Magnetization steps of spins 3/2 on a tube of 3 stacked squares

All 12 sites have spin s = 3/2. H = Σ J Sᵢ·Sⱼ over 20 bonds:
J = 1 on 1–2, 1–4, 1–5, 2–3, 2–6, 3–4, 3–7, 4–8, 5–6, 5–8, 5–9, 6–7, 6–10, 7–8, 7–11, 8–12, 9–10, 9–12, 10–11, 11–12
Bound the lowest energy E(S) of each total spin. With M the total Sᶻ, which M are provably the ground state's in H − hM?

Bounds on E(S) are rounded outwards (lower ones down, upper ones up). Gaps, steps and percentages come from the printed numbers.

The polarized state has E(18) = 20×2.25 = 45. A magnon Σ uᵢS⁻ᵢ lowers this by ε if εuᵢ = Σⱼ J sⱼ(uᵢ − uⱼ). Here Σⱼ J sⱼ is 4.5 on {1,2,3,4,9,10,11,12} and 6 on {5,6,7,8}, which leads to ε(ε − 3/2)(ε − 3)²(ε − 9/2)³(ε − 6)(ε − 15/2)³(ε − 21/2) = 0. The largest ε is 10.5. With each spin split into 2s spins 1/2, magnons are bosons whose hard cores and SᶻSᶻ repulsion (J > 0) only raise the energy, so E(18 − k) ≥ 45 − 10.5k, and ε is the saturation field. A mode with this ε has u = 2 on {6,8}, 1 on {1,3,9,11}, −1 on {2,4,10,12} and −2 on {5,7}.

For S = 16, split H − 10.5M into solvable pieces, whose minima add up to a lower bound. S(A) sums the spins on the sites A, and a ⊗ b → c gives the sizes of two spins and of their sum. M′ is a piece's own M:
  S₅·S(1,9) − 4.5M′ is least at 3/2 ⊗ 3 → 7/2: 0 − 4.5×(7/2) = −15.75; likewise S₆·S(2,10), S₇·S(3,11) and S₈·S(4,12)
  S(1,3)·S(2,4) − 6M′ is least at 3 ⊗ 3 → 5: 3 − 6×5 = −27; likewise S(9,11)·S(10,12)
  S(5,7)·S(6,8) − 6M′ is least at 3 ⊗ 3 → 5: 3 − 6×5 = −27
The pieces' fields total 6 + 4.5 = 10.5 on every site. The sum is −4×15.75 − 2×27 − 27 = −144, so at M = S, E(S) ≥ −144 + 10.5S.

A moment bound minimizes ⟨H⟩ requiring only ⟨O†O⟩ ≥ 0 for spin polynomials O of a given degree (at degree 3, scalars and vectors on connected sites), and that S² acts as S(S+1) in the moments used. From degree 2 it also uses two facts about a sector's lowest state: ⟨[H, Sᵢ·Sⱼ×Sₖ]⟩ = 0, and ⟨[O, [H, O]]⟩ ≥ 0 for O = Σ c Sᵢ·Sⱼ. At S = 16 the sizes are 10 (<0.1 s), 204 (0.2 s) and 1086 (2 s) moments. Certified bounds on E(S), with the pieces retuned for each S:
S | multiplets | magnons ≥ | pieces ≥ | degree 1 ≥ | degree 2 ≥ | degree 3 ≥ | trial ≤
17 | 11 | 34.500 | 34.500 | 8.528 | 34.343 | 34.499 | 34.500
16 | 66 | 24.000 | 24.000 | −0.896 | 24.417 | 24.682 | 24.695
15 | 286 | 13.500 | 14.000 | −9.725 | 15.176 | 15.517 | 15.547
14 | 989 | 3.000 | 4.500 | −17.971 | 6.587 | 6.976 | 7.024
13 | 2871 | −7.500 | −3.929 | −25.641 | −1.375 | −0.961 | −0.898
12 | 7216 | −18.000 | −11.715 | −32.742 | −8.728 | −8.309 | −8.233
11 | 16,016 | −28.500 | −19.072 | −39.281 | −15.488 | −15.077 | −14.993
10 | 31,812 | −39.000 | −26.143 | −45.262 | −21.664 | −21.274 | −21.185
9 | 57,068 | −49.500 | −31.834 | −50.689 | −27.266 | −26.905 | −26.815
8 | 93,016 | −60.000 | −37.250 | −55.565 | −32.300 | −31.974 | −31.884
7 | 138,216 | −70.500 | −42.000 | −59.893 | −36.770 | −36.482 | −36.395
6 | 187,396 | −81.000 | −45.834 | −63.676 | −40.679 | −40.432 | −40.350
5 | 231,308 | −91.500 | −49.286 | −66.915 | −44.029 | −43.821 | −43.746
4 | 258,192 | −102.000 | −52.334 | −69.612 | −46.821 | −46.649 | −46.584
3 | 256,816 | −112.500 | −54.000 | −71.768 | −49.054 | −48.914 | −48.860
2 | 220,286 | −123.000 | −54.000 | −73.385 | −50.728 | −50.612 | −50.572
1 | 149,226 | −133.500 | −54.000 | −74.462 | −51.841 | −51.743 | −51.716
0 | 52,844 | −144.000 | −54.000 | −75.001 | −52.394 | −52.300 | −52.288

Relative to the spectrum's width, about 45 + 52.288 = 97.288, the worst gaps to the trial energies are 94% for magnons (at S = 0), 5.9% for pieces (at S = 4), 27% for degree 1 (at S = 17), 0.51% for degree 2 (at S = 11) and 0.093% for degree 3 (at S = 8).

M = S is lowest wherever its trial energy − hS is below the lower bound − hS′ of every other spin S′. That proves these steps below saturation:
  M = 0 between h = 0 and −51.743 + 52.288 = 0.545
  M = 1 between h = −51.716 + 52.3 = 0.584 and −50.612 + 51.716 = 1.104
  M = 2 between h = −50.572 + 51.743 = 1.171 and −48.914 + 50.572 = 1.658
  M = 3 between h = −48.86 + 50.612 = 1.752 and −46.649 + 48.86 = 2.211
  M = 4 between h = −46.584 + 48.914 = 2.33 and −43.821 + 46.584 = 2.763
  M = 5 between h = −43.746 + 46.649 = 2.903 and −40.432 + 43.746 = 3.314
  M = 6 between h = −40.35 + 43.821 = 3.471 and −36.482 + 40.35 = 3.868
  M = 7 between h = −36.395 + 40.432 = 4.037 and −31.974 + 36.395 = 4.421
  M = 8 between h = −31.884 + 36.482 = 4.598 and −26.905 + 31.884 = 4.979
  M = 9 between h = −26.815 + 31.974 = 5.159 and −21.274 + 26.815 = 5.541
  M = 10 between h = −21.185 + 26.905 = 5.72 and −15.077 + 21.185 = 6.108
  M = 11 between h = −14.993 + 21.274 = 6.281 and −8.309 + 14.993 = 6.684
  M = 12 between h = −8.233 + 15.077 = 6.844 and −0.961 + 8.233 = 7.272
  M = 13 between h = −0.898 + 8.309 = 7.411 and 6.976 + 0.898 = 7.874
  M = 14 between h = 7.024 + 0.961 = 7.985 and 15.517 − 7.024 = 8.493
  M = 15 between h = 15.547 − 6.976 = 8.571 and 24.682 − 15.547 = 9.135
  M = 16 between h = 24.695 − 15.517 = 9.178 and 34.5 − 24.695 = 9.805
  M = 17 between h = 34.5 − 24.682 = 9.818 and 45 − 34.5 = 10.5
The widest of these, at 17/18 of the full M, spans 6.5% of the saturation field. The graph is bipartite, so Lieb–Mattis gives S = 0 at h = 0 without any numerics.